A sum of squares for the transverse-field Ising model on an infinite chain with bonds up to third neighbours

Each site has a spin ½ with Pauli matrices X, Y, Z, and a string is a product of these. H is the sum of h over all shifts of the site numbers. Enclose the ground-state energy per site, e₀, for
  (a) h = −3Z₁Z₂ − 3Z₁Z₃ − Z₁Z₄ − X₁
  (b) h = −4Z₁Z₂ − 3Z₁Z₃ − 4Z₁Z₄ − 2X₁
  (c) h = −4Z₁Z₂ − 4Z₁Z₃ − 4Z₁Z₄ − 5X₁

Bounds are rounded outwards (lower ones down, upper ones up). Unless stated otherwise, percentages come from the rounded numbers as printed.

(a) Giving each term its own lowest eigenvalue, e₀ ≥ −8. The aim is to write the energy as a constant plus squares A†A, whose means cannot be negative. H is unchanged by shifts. Average the ground state over them, and write ≃ between operators that then have equal means. In A†A, two strings with real coefficients leave a cross term only if they commute, and a relative factor i reverses that. Take
  A₁ = 1 + 3Z₁Z₂ + 5Z₁Z₃ − 9Z₁Z₄ + iZ₁Y₄
    A₁†A₁ = 117 + 6Z₁Z₂ + 10Z₁Z₃ − 18Z₁Z₄ + 30Z₂Z₃ − 54Z₂Z₄ − 90Z₃Z₄ − 18X₄ ≃ 117 − 54Z₁Z₂ − 44Z₁Z₃ − 18Z₁Z₄ − 18X₁
Let W = A₁†A₁, and compare it with the energy term by term:
operator | coefficient in W | in 18h
Z₁Z₂ | −54 | −54
Z₁Z₃ | −44 | −54
Z₁Z₄ | −18 | −18
X₁ | −18 | −18
1 | 117 | 0
So 18h ≃ W − 117 − 10Z₁Z₃. As ⟨W⟩ ≥ 0 and no string's mean exceeds 1 in size, e₀ ≥ (−117 − 10)/18 = −127/18 ≥ −7.0556.

For an upper bound, take the uniform mixture with Z₁Z₂ = Z₁Z₃ = 1, repeated every two sites. Only products of the fixed strings have nonzero means, so ⟨Z₁Z₄⟩ = ⟨Z₂Z₃⟩ = ⟨Z₂Z₄⟩ = ⟨Z₂Z₅⟩ = 1, ⟨X₁⟩ = ⟨X₂⟩ = 0. The terms of h and of its shift by 1 give e₀ ≤ [−3 − 3 − 1 − 3 − 3 − 1]/2 = −7.

Hence −7.0556 ≤ e₀ ≤ −7, a gap of 0.79% of the trial energy's depth below the spectrum's mean (at 0). A ring of 12 sites gives −7.036 (uncertified).

(b) Term by term, e₀ ≥ −13. Average as before. Take
  A₁ = 3Z₁Z₂ + 3Z₂Z₃ − 6Z₂Z₄ + iZ₂Y₄
    A₁†A₁ = 55 + 18Z₁Z₃ − 36Z₁Z₄ − 36Z₃Z₄ − 12X₄ ≃ 55 + 18Z₁Z₃ − 36Z₁Z₄ − 36Z₁Z₂ − 12X₁
  A₂ = 6Z₁Z₄ − 6Z₃Z₄ − iY₁Z₄
    A₂†A₂ = 73 − 72Z₁Z₃ − 12X₁
Let W = 2A₁†A₁ + A₂†A₂:
operator | in W | in 18h
Z₁Z₂ | 2·(−36) = −72 | −72
Z₁Z₃ | 2·18 − 72 = −36 | −54
Z₁Z₄ | 2·(−36) = −72 | −72
X₁ | 2·(−12) − 12 = −36 | −36
1 | 2·55 + 73 = 183 | 0
So 18h ≃ W − 183 − 18Z₁Z₃. Thus e₀ ≥ (−183 − 18)/18 = −67/6 ≥ −11.1667.

For an upper bound, take the uniform mixture with Z₁Z₂ = Z₂Z₃ = 1, repeated every two sites. Then ⟨Z₁Z₃⟩ = ⟨Z₁Z₄⟩ = ⟨Z₂Z₄⟩ = ⟨Z₂Z₅⟩ = 1, ⟨X₁⟩ = ⟨X₂⟩ = 0. The terms of h and of its shift by 1 give e₀ ≤ [−4 − 3 − 4 − 4 − 3 − 4]/2 = −11.

Hence −11.1667 ≤ e₀ ≤ −11, a gap of 1.5% of the trial energy's depth below the spectrum's mean (at 0). A ring of 12 sites gives −11.091. Of the unrounded lower bound's slack in that ring, in shares rounded to add up, the squares in turn hold 52%, 37%, and the leftover terms 11%.

(c) Term by term, e₀ ≥ −17. Average as before. Take
  A₁ = 4 − 4Z₁Z₄ − X₁ + iZ₁Y₄
    A₁†A₁ = 34 − 32Z₁Z₄ − 8X₁ − 8X₄ − 2Y₁Y₄ ≃ 34 − 32Z₁Z₄ − 16X₁ − 2Y₁Y₄
  A₂ = 9 − 9Z₂Z₄ − 2X₂ − 2X₄ − 2iY₁Z₂ + 4iY₁Z₃ − iZ₁Y₃ − 2iY₁Z₄
    A₂†A₂ = 195 − 154Z₂Z₄ − 36X₂ − 36X₄ + 8X₂X₄ + 8Y₁Y₂ + 8Y₁Y₄ − 16Z₂Z₃ − 8X₁X₃ − 16Z₃Z₄ ≃ 195 − 154Z₁Z₃ − 72X₁ + 8Y₁Y₂ + 8Y₁Y₄ − 32Z₁Z₂
  A₃ = 4Z₁ − 4Z₂ − iY₁ + iY₂
    A₃†A₃ = 34 − 32Z₁Z₂ − 8X₁ − 8X₂ − 2Y₁Y₂ ≃ 34 − 32Z₁Z₂ − 16X₁ − 2Y₁Y₂
Let W = 4A₁†A₁ + A₂†A₂ + 4A₃†A₃:
operator | in W | in 40h
Z₁Z₂ | −32 + 4·(−32) = −160 | −160
Z₁Z₃ | −154 | −160
Z₁Z₄ | 4·(−32) = −128 | −160
X₁ | 4·(−16) − 72 + 4·(−16) = −200 | −200
Y₁Y₄ | 4·(−2) + 8 = 0 | 0
Y₁Y₂ | 8 + 4·(−2) = 0 | 0
1 | 4·34 + 195 + 4·34 = 467 | 0
So 40h ≃ W − 467 − 6Z₁Z₃ − 32Z₁Z₄. Thus e₀ ≥ (−467 − 6 − 32)/40 = −101/8 = −12.625.

For an upper bound, start from the uniform mixture with Z₁Z₂ = Z₁Z₃ = 1, repeated every two sites. With c = cos θ and s = sin θ, U = exp(iθG/2) has U†PU = cP + i·sPG if P anticommutes with G. Apply U, with all its repeats, in turn for
  G = Y₁Z₂, c₁ = 40/41, s₁ = −9/41
  G = Z₁Y₂, c₂ = 40/41, s₂ = −9/41
Only products of the fixed strings have nonzero means in the starting state, so ⟨Z₁Z₂⟩ = ⟨Z₁Z₄⟩ = ⟨Z₂Z₃⟩ = ⟨Z₂Z₅⟩ = c₁c₂ = 1600/1681, ⟨Z₁Z₃⟩ = c₁² = 1600/1681, ⟨X₁⟩ = −s₁c₂ = 360/1681, ⟨Z₂Z₄⟩ = c₂² = 1600/1681, ⟨X₂⟩ = −c₁s₂ = 360/1681. The terms of h and of its shift by 1 give e₀ ≤ [−4·(1600/1681) − 4·(1600/1681) − 4·(1600/1681) − 5·(360/1681) − 4·(1600/1681) − 4·(1600/1681) − 4·(1600/1681) − 5·(360/1681)]/2 ≤ −12.4925.

Hence −12.625 ≤ e₀ ≤ −12.4925, a gap of 1.1% of the trial energy's depth below the spectrum's mean (at 0). A ring of 12 sites gives −12.522. The squares hold 6%, 48%, 6%, and the leftover terms 40%.